A strict-correlation bound on the ground state of four electrons hopping on 9 sites in a row

A finite lattice model has four spin-polarized electrons, at most one per site. The sites are at A 0, B 1, C 2, D 3, E 4, F 5, G 6, H 7, J 8. The softened Coulomb pair energy 240/(r + 2) is rounded to w = 80, 60, 48, 40, 34, 30, 27, 24 at distances r = 1, 2, 3, 4, 5, 6, 7, 8. An attraction −w to each of A and F (−110 on the site itself) gives the rounded site energies v = A −144, B −120, C −108, D −108, E −120, F −144, G −110, H −87, J −72. With n_i counting the particles on site i, the Hamiltonian is Ĥ = T + Σ v_i n_i + W, where W is the total repulsion and T hops with amplitude −t = −8 along the bonds AB, BC, CD, DE, EF, FG, GH, HJ. E₀ is its lowest eigenvalue.

Bounds are rounded outwards (lower ones down, upper ones up). Gaps come from the printed numbers.

The pair energies are
   B  C  D  E  F  G  H  J
A 80 60 48 40 34 30 27 24
B    80 60 48 40 34 30 27
C       80 60 48 40 34 30
D          80 60 48 40 34
E             80 60 48 40
F                80 60 48
G                   80 60
H                      80

Upper bounds. Without hopping, the best configuration (list of occupied sites) is ABFJ, with repulsion 80 + 34 + 24 + 40 + 27 + 48 = 253 and site energy −480, so E₀ ≤ −227. A trial vector from diagonalizing 126 states gives E₀ ≤ −247.895, with ⟨n⟩ = A 0.99, B 0.39, C 0.46, D 0.15, E 0.07, F 0.91, G 0.12, H 0.44, J 0.47. Gaps are relative to the 20.895 that hopping gains.

Lower bounds. For any potential u, Ĥ = (T + Σ (v_i + u_i) n_i) + (W − Σ u_i n_i). The first part describes free fermions, and is at least the sum of its lowest filled levels, which are rounded down here. The second is classical, and is at least its minimum over the 126 configurations.
1. Take u = 0. The filled levels sum to −148.144 − 146.577 − 124.553 − 120.672 = −539.946. The classical minimum is 244, at ACFJ (tied with ACGJ and ADGJ). So E₀ ≥ −295.946 (gap 230%).
2. Take u = −v, which leaves bare hopping. The filled levels sum to −15.217 − 12.945 − 9.405 − 4.945 = −42.512. The classical minimum is 253 − 480 = −227, at ABFJ. So E₀ ≥ −269.512 (gap 103%).
3. Take the mean field of the trial occupations, Σ_{j≠i} w_ij ⟨n_j⟩, rounded and shifted: u = (0, 68, 57, 80, 91, 18, 82, 38, 15). The filled levels sum to −144.696 − 127.306 − 62.482 − 60.232 = −394.716. The classical minimum is 330 − 321 = 9, at BDEG. So E₀ ≥ −385.716 (gap 660%).
4. Maximize over u, which is Kohn–Sham theory with the strictly correlated functional, and round: u = (23, 43, 35, 39, 48, 52, 44, 19, 0). The filled levels sum to −122.451 − 97.075 − 84.846 − 79.947 = −384.319. The classical minimum is 292 − 158 = 134, at ABEG (tied with ABFH, ACFH, ACFJ, ADFJ and BEGJ). So E₀ ≥ −250.319 (gap 12%).

Before u is rounded, mixtures of the free ground states and of the classical minima share one density, A 0.98, B 0.36, C 0.45, D 0.20, E 0.16, F 0.84, G 0.16, H 0.42, J 0.43 (uncertified). The determinant of the filled levels is itself a trial state, with energy at most −245.9. The gap of 2.424 has two sources: the trial vector lies 0.699 above step 4's sum of levels and 1.725 above its classical minimum. Eight of the vector's likeliest configurations are
configuration | repulsion W | Σu | W − Σu above its minimum | probability
ACFJ | 60 + 34 + 24 + 48 + 30 + 48 = 244 | 110 | 0 | 0.199
ACFH | 60 + 34 + 27 + 48 + 34 + 60 = 263 | 129 | 0 | 0.183
ABFH | 80 + 34 + 27 + 40 + 30 + 60 = 271 | 137 | 0 | 0.154
ABFJ | 80 + 34 + 24 + 40 + 27 + 48 = 253 | 118 | 1 | 0.150
ADFJ | 48 + 34 + 24 + 60 + 34 + 48 = 248 | 114 | 0 | 0.070
ADFH | 48 + 34 + 27 + 60 + 40 + 60 = 269 | 133 | 2 | 0.054
ACFG | 60 + 34 + 30 + 48 + 40 + 80 = 292 | 154 | 4 | 0.035
ABFG | 80 + 34 + 30 + 40 + 34 + 80 = 298 | 162 | 2 | 0.034

Changing the hopping, with u optimized anew and each gap relative to that hopping's gain:
t | E₀ ≥, with u = 0 | E₀ ≥, best u | E₀ ≤ | gap
2 | −284.8 | −229.627 | −229.412 | 8.9%
5 | −289.0 | −238.87 | −237.55 | 13%
8 | −296.0 | −250.319 | −247.895 | 12%
15 | −318.5 | −280.79 | −276.23 | 9.3%
50 | −483.5 | −452.85 | −445.51 | 3.4%
200 | −1272.7 | −1241.67 | −1232.22 | 0.94%